Two bosons in a box with two barriers, in one dimension

Two bosons (ħ = m = 1) move in the continuum between hard walls at x = ±8, in the potential v(x) = 0.5χ[−2.75, −2.25] + χ[2.25, 2.75], where χ is 1 on its interval and 0 elsewhere. They have the Rydberg-dressed repulsion w(r) = 2/[1 + r⁶]. E is the lowest level, and E′ the second level.

Bounds, including those on one-particle levels, are rounded outwards (lower ones down, upper ones up). Tabulated gaps come from the printed numbers.

The lowest one-particle levels are:
orbital | free wavenumber | energy to first order in v | certified at least
1 | (1/16)π | 0.0193 + 0.0729 | 0.0703
2 | (1/8)π | 0.0771 + 0.0647 | 0.1203
3 | (3/16)π | 0.1735 + 0.0016 | 0.1751
4 | (1/4)π | 0.3084 + 0.0792 | 0.3871
Dropping w gives E ≥ 2 × 0.0703 = 0.1406.

A preliminary trial state gives E ≤ 0.2. Bazley's inequality w ≥ P[P(w + c)⁻¹P]⁻¹P − c holds for any projection P and shift c > 0. If P keeps the orbital products with energy under the cutoff 0.2 + c, all others stay at or above 0.2, and a finite matrix gives the bound. For the orbitals (1,1) alone, ⟨w⟩ ≈ 0.407 would become 1/29.67 − 0.02 ≈ 0.014 at c = 0.02. The cutoff 0.22 keeps (1,1) and (1,2), where 1/(w + 0.02) ≈ [[29.674, −4.231], [−4.231, 32.126]]. From unrounded entries and orbital energies, H becomes [[0.155, 0.005], [0.005, 0.202]], which gives 0.154. The best trial state's main configurations in the first eight orbitals have these uncertified weights.
orbitals | energy | in that matrix's lowest state | in the best trial state
(1,1) | 2 × 0.0703 = 0.1406 | 0.9911 | 0.4901
(1,2) | 0.0703 + 0.1203 = 0.1906 | 0.0089 | 0.1780
(2,2) | 2 × 0.1203 = 0.2406 | left out | 0.1603
(1,3) | 0.0703 + 0.1751 = 0.2454 | left out | 0.1397
(3,3) | 2 × 0.1751 = 0.3502 | left out | 0.0224
(2,4) | 0.1203 + 0.3871 = 0.5074 | left out | 0.0028
(2,3) | 0.1203 + 0.1751 = 0.2954 | left out | 0.0025
all others | – | under 0.0005 | 0.0042

Rayleigh–Ritz gives upper bounds, and gaps are relative to w's effect, 0.0537.
c | cutoff | states | lower | upper | gap | time
0.02 | 0.22 | 2 | 0.15 | 0.47 | 596% | 40 ms
0.3 | 0.5 | 7 | 0.190 | 0.201 | 20% | 50 ms
1 | 1.2 | 21 | 0.1937 | 0.1950 | 2.4% | 40 ms
3 | 3.2 | 62 | 0.19421 | 0.19433 | 0.22% | 50 ms
10 | 10.2 | 203 | 0.194260 | 0.194298 | 0.071% | 0.11 s
30 | 30.2 | 607 | 0.194266 | 0.194284 | 0.034% | 0.89 s
At the fixed cutoff 10.2, c = 0.5 gives 0.194117, c = 5 gives 0.194242, c = 10 gives 0.194260 and c = 11 gives only the omitted states' 10.2 − 11 = −0.8. Altogether 0.194266 ≤ E ≤ 0.194284. Even without w, the enclosures of the orbital energies would leave a gap of 1.7×10⁻⁵.

The same method encloses the other states.
state | bound without w | main orbitals and weight | lower | upper | minus E
second level | 0.1906 | (1,2), 49% | 0.253456 | 0.253467 | [0.059172, 0.059201]
third level | 0.2406 | (3,3), 42% | 0.3014903 | 0.3014995 | [0.1072063, 0.1072335]

Other repulsions give:
w | E | E′ − E
0.2/[1 + r⁶] | [0.16820, 0.16823] | [0.04641, 0.04647]
0.5/[1 + r⁶] | [0.18268, 0.18271] | [0.04887, 0.04892]
1/[1 + r⁶] | [0.18990, 0.18993] | [0.05401, 0.05406]
3/[1 + r⁶] | [0.19608, 0.19610] | [0.06182, 0.06186]